Which solvable potential comes closest to a string-breaking potential for bottomonium?

In the continuum in three dimensions, H = −0.2∇² + V(r), in GeV and GeV⁻¹, for two quarks of mass 5, with V(r) = −0.5/r + 4(1 − e^(−0.05r)). With n radial nodes, bound the levels (n = 0, ℓ = 1), (n = 1, ℓ = 0), (n = 1, ℓ = 1) and (n = 2, ℓ = 0) by pointwise comparison with solvable potentials. Errors, in brackets, are relative to the binding energy below V(∞) = 4.

Bounds are rounded outwards (lower ones down, upper ones up). Errors and the gap come from the printed numbers.

Let U be V plus the centrifugal term. If U − W ≥ c everywhere, min–max puts each level above c plus W's level, and U − W ≤ c puts it below. Each c is proved in interval arithmetic, for rounded parameters. Only some of the forms tried are listed. On each side the last is the best, leaving aside any that barely improves on a simpler one. Errors are measured from the middle of the node count's interval.

For n = 0, ℓ = 1, U = −0.5/r + 4(1 − e^(−0.05r)) + 0.4/r², and a validated node count gives 0.36576 < E < 0.36577.
- The Coulomb form, W = 0.2[s(s − 1)/r² − b/r], has the level 0.2[−b²/(2n + 2s)²]. With s = 2 and b = 4.93: W = 0.4/r² − 0.986/r and U − W ≥ 0.6112, tightest at r ≈ 1.6. Adding 0.2[−(4.93/4)²] ≈ −0.3038 gives E ≥ 0.307 (1.6%).
- The Pöschl–Teller form, W = 0.2[α²s(s − 1)/sinh²(αr) − α²b(b + 1) sech²(αr)], has the level 0.2[−α²(b − s − 2n)²] if b > s + 2n. With α = 0.42, s = 1.58 and b = 4.47: W = 0.032330592/sinh²(0.42r) − 0.862627752 sech²(0.42r) and U − W ≥ 0.6483, tightest at r ≈ 0.94 and 2.4. Adding 0.2[−(0.42·2.89)²] ≈ −0.2947 gives E ≥ 0.353 (0.35%).
- From below, the search found no gain from moving s away from 2 in the Coulomb form.
- Kratzer, with s = 8.98 and b = 74.7: W = 14.33208/r² − 14.94/r and U − W ≤ 4.119, tightest at r ≈ 2.0 and 99. Adding 0.2[−(74.7/17.96)²] ≈ −3.460 gives E ≤ 0.66 (8.1%).
- The oscillator form, W = 0.2[s(s − 1)/r² + b²r²], has the level 0.2[b(4n + 2s + 1)]. With s = 2 and b = 0.608: W = 0.4/r² + 0.0739328r² and U − W ≤ −0.1648, tightest at r ≈ 2.0. Adding 0.2[0.608·5] ≈ 0.6080 gives E ≤ 0.444 (2.2%).
- The trigonometric Rosen–Morse form, W = 0.2[s(s − 1)α²/sin²(αr) − bα cot(αr)], has the level 0.2[−b²/(2n + 2s)² + α²(n + s)²] inside a wall at π/α. With α = 0.52, s = 2.21 and b = 4.38: W = 0.144615328/sin²(0.52r) − 0.45552 cot(0.52r) and U − W ≤ 0.30506, tightest at r ≈ 0.95 and 2.4. Adding 0.2[1.1492² − (4.38/4.42)²] ≈ 0.06774 gives E ≤ 0.3728 (0.19%).
- From above, the search found no gain from moving s away from 2 in the oscillator form.
The gap is 0.54%. This is how far the two best curves lie from U:
r | 0.67 | 1.1 | 1.8 | 2.6 | 3.5
probability inside r | 2% | 13% | 50% | 85% | 98%
Pöschl–Teller, below | 0.0284 | 0.0025 | 0.0054 | 0.0015 | 0.0406
trigonometric Rosen–Morse, above | 0.0152 | 0.0009 | 0.0027 | 0.0011 | 0.0430

For n = 1, ℓ = 0, U = −0.5/r + 4(1 − e^(−0.05r)), and a validated node count gives 0.4600 < E < 0.4601.
- Coulomb, with s = 1 and b = 4.92: W = −0.984/r and U − W ≥ 0.609, tightest at r ≈ 1.6. Adding 0.2[−(4.92/4)²] ≈ −0.303 gives E ≥ 0.30 (4.5%).
- Pöschl–Teller, with α = 0.77, s = 0.65 and b = 3.43: W = −0.02697695/sinh²(0.77r) − 1.801811242 sech²(0.77r) and U − W ≥ 0.416, tightest at r ≈ 0.18 and 2.4. Adding 0.2[−(0.77·0.78)²] ≈ −0.072 gives E ≥ 0.34 (3.4%).
- Kratzer, with s = 13.1 and b = 110: W = 31.702/r² − 22/r and U − W ≤ 4.215, tightest at r ≈ 3.2 and 85. Adding 0.2[−(110/28.2)²] ≈ −3.043 gives E ≤ 1.18 (20%).
- Oscillator, with s = 1 and b = 0.469: W = 0.0439922r² and U − W ≤ 0, tightest at r ≈ 2.7. Adding 0.2[0.469·7] ≈ 0.657 gives E ≤ 0.66 (5.6%).
- Trigonometric Rosen–Morse, with α = 0.6, s = 1.1 and b = 3.25: W = 0.00792/sin²(0.6r) − 0.39 cot(0.6r) and U − W ≤ 0.2933, tightest at r ≈ 0.32 and 2.8. Adding 0.2[1.26² − (3.25/4.2)²] ≈ 0.1978 gives E ≤ 0.492 (0.90%).

For n = 1, ℓ = 1, U = −0.5/r + 4(1 − e^(−0.05r)) + 0.4/r², and a validated node count gives 0.7073 < E < 0.7074.
- Coulomb, with s = 2 and b = 7.53: W = 0.4/r² − 1.506/r and U − W ≥ 0.871, tightest at r ≈ 2.4. Adding 0.2[−(7.53/6)²] ≈ −0.315 gives E ≥ 0.55 (4.8%).
- Pöschl–Teller, with α = 0.29, s = 1.52 and b = 7.75: W = 0.013294528/sinh²(0.29r) − 1.14060625 sech²(0.29r) and U − W ≥ 0.9892, tightest at r ≈ 0.92 and 3.8. Adding 0.2[−(0.29·4.23)²] ≈ −0.3010 gives E ≥ 0.688 (0.59%).
- Kratzer, with s = 13.8 and b = 115: W = 35.328/r² − 23/r and U − W ≤ 4.222, tightest at r ≈ 3.4 and 83. Adding 0.2[−(115/29.6)²] ≈ −3.019 gives E ≤ 1.21 (15%).
- Oscillator, with s = 2 and b = 0.4: W = 0.4/r² + 0.032r² and U − W ≤ 0.109, tightest at r ≈ 3.3. Adding 0.2[0.4·9] ≈ 0.720 gives E ≤ 0.83 (3.7%).
- Trigonometric Rosen–Morse, with α = 0.4, s = 2.39 and b = 5.87: W = 0.1063072/sin²(0.4r) − 0.4696 cot(0.4r) and U − W ≤ 0.5057, tightest at r ≈ 0.94 and 3.8. Adding 0.2[1.356² − (5.87/6.78)²] ≈ 0.2178 gives E ≤ 0.724 (0.51%).

For n = 2, ℓ = 0, U = −0.5/r + 4(1 − e^(−0.05r)), and a validated node count gives 0.7880 < E < 0.7881.
- Coulomb, with s = 1 and b = 7.59: W = −1.518/r and U − W ≥ 0.876, tightest at r ≈ 2.4. Adding 0.2[−(7.59/6)²] ≈ −0.320 gives E ≥ 0.55 (7.4%).
- Pöschl–Teller, with α = 0.5, s = 0.61 and b = 5.89: W = −0.011895/sinh²(0.5r) − 2.029105 sech²(0.5r) and U − W ≥ 0.731, tightest at r ≈ 0.19 and 3.6. Adding 0.2[−(0.5·1.28)²] ≈ −0.082 gives E ≥ 0.64 (4.6%).
- Kratzer, with s = 16.7 and b = 139: W = 52.438/r² − 27.8/r and U − W ≤ 4.287, tightest at r ≈ 4.3 and 76. Adding 0.2[−(139/37.4)²] ≈ −2.763 gives E ≤ 1.53 (23%).
- Oscillator, with s = 1 and b = 0.356: W = 0.0253472r² and U − W ≤ 0.195, tightest at r ≈ 3.9. Adding 0.2[0.356·11] ≈ 0.783 gives E ≤ 0.98 (6.0%).
- Trigonometric Rosen–Morse, with α = 0.44, s = 1.28 and b = 4.32: W = 0.013877248/sin²(0.44r) − 0.38016 cot(0.44r) and U − W ≤ 0.5157, tightest at r ≈ 0.42 and 4.3. Adding 0.2[1.4432² − (4.32/6.56)²] ≈ 0.3298 gives E ≤ 0.846 (1.8%).

By these comparisons, the step from (n = 0, ℓ = 1) up to (n = 1, ℓ = 0) is between −0.04 and 0.14, which leaves their order open.